A particle in a polyiamond of 19 triangles

·· ·· ▲A ▼B ·· ·· ▲C ▼D ··
▼E ▲F ▼G ▲H ▼I ▲J ▼K ▲L ▼M
·· ▼N ▲O ▼P ▲Q ▼R ▲S ·· ··

These equilateral triangles of side 1 are joined along their common edges. Bound the lowest eigenvalue λ₁ of the continuum −∇² with hard walls. How fast do the bounds converge?

Bounds are rounded outwards (lower ones down, upper ones up), and the tabulated levels μ are rounded down. Gaps and errors come from the printed numbers.

The area is 19√3/4, so Faber–Krahn gives λ₁ ≥ 2.208. Along the three lattice directions, chord lengths ℓ are at most (5, 3, 3) in G; (3, 3, 3) in Q; (5, 3, 2) in F, H, J and K. Each chord costs at least π²/ℓ², |∇ψ|² is 2/3 of the three squared derivatives' sum, and no triangle, listed or not, has a smaller Σ1/ℓ² than the first, so λ₁ ≥ (2π²/3)(1/25 + 1/9 + 1/9) ≥ 1.725.

Crouzeix–Raviart functions are linear on each triangle and match only at edge midpoints. Their lowest level μ obeys μu = 16u − 4s, where s sums u over the other edges of an edge's two triangles. By Collatz–Wielandt, the largest s/u for any positive u on the 20 inner edges bounds μ from below:

edge | u | s | s/u ≤
AB | 18 | 57 | 3.167
AG | 57 | 18 + 72 + 93 = 183 | 3.211
CD | 11 | 33 | 3.000
CK | 33 | 11 + 62 + 33 = 106 | 3.213
EF | 37 | 72 + 44 = 116 | 3.136
FG | 72 | 57 + 37 + 44 + 93 = 231 | 3.209
FN | 44 | 37 + 72 + 32 = 141 | 3.205
GH | 93 | 57 + 72 + 78 + 91 = 298 | 3.205
HI | 78 | 93 + 91 + 65 = 249 | 3.193
HP | 91 | 93 + 78 + 58 + 63 = 292 | 3.209
IJ | 65 | 78 + 62 + 68 = 208 | 3.200
JK | 62 | 33 + 65 + 68 + 33 = 199 | 3.210
JR | 68 | 65 + 62 + 53 + 38 = 218 | 3.206
KL | 33 | 33 + 62 + 11 = 106 | 3.213
LM | 11 | 33 | 3.000
NO | 32 | 44 + 58 = 102 | 3.188
OP | 58 | 91 + 32 + 63 = 186 | 3.207
PQ | 63 | 91 + 58 + 53 = 202 | 3.207
QR | 53 | 68 + 63 + 38 = 169 | 3.189
RS | 38 | 68 + 53 = 121 | 3.185

So μ ≥ 16 − 4×106/33 = 104/33, from CK and KL. Liu's bound 1/λ₁ ≤ 1/μ + (0.1893h)² allows for what such functions miss on triangles of side h. With h = 1 it gives λ₁ ≥ 2.831. From above, take a continuous piecewise linear ψ with these values on the lattice with h = 1/2, where dots lie on the wall:

             ·   ·   ·       ·   ·   ·
           ·   1   ·       ·   0   ·
 ·   ·   ·   5   ·   ·   ·   1   ·   ·   ·
   ·   4  10  13  12   9   5   1   0   ·
     ·   8  15  17  15   9   ·   ·   ·
       ·   7  11  11   9   4   ·
         ·   ·   ·   ·   ·   ·   ·

With Σψ² = 1835 and Σψψ′ = 4148 over neighbouring pairs, λ₁ ≤ 32(5505 − 4148)/(5505 + 4148) ≤ 4.499. On finer meshes, the same two methods give:

h | edges | μ | lower | upper | gap/upper | time
1/2 | 97 | 3.7037 | 3.5847 | 4.4855 | 20% | 10 ms
1/4 | 422 | 3.88739 | 3.8538 | 4.1538 | 7.2% | 20 ms
1/8 | 1756 | 3.95528 | 3.9465 | 4.0529 | 2.6% | 40 ms
1/16 | 7160 | 3.98130 | 3.97908 | 4.01893 | 0.99% | 0.4 s (also bounding λ₂ to λ₅)

Given λ₂ ≥ 6.72 from the last mesh, Lehmann–Goerisch with 2157 quartic functions narrows this to 3.99868 ≤ λ₁ ≤ 3.99889.

Against λ₁ ≈ 3.99879, halving h divides the lower bound's error by 2.86, 2.77 and 2.65 in turn, and the upper bound's by 3.14, 2.86 and 2.69. The widest corners are 300°, where ψ grows as r^(3/5), so the factor should tend to 2^(6/5) = 2.30 rather than 4.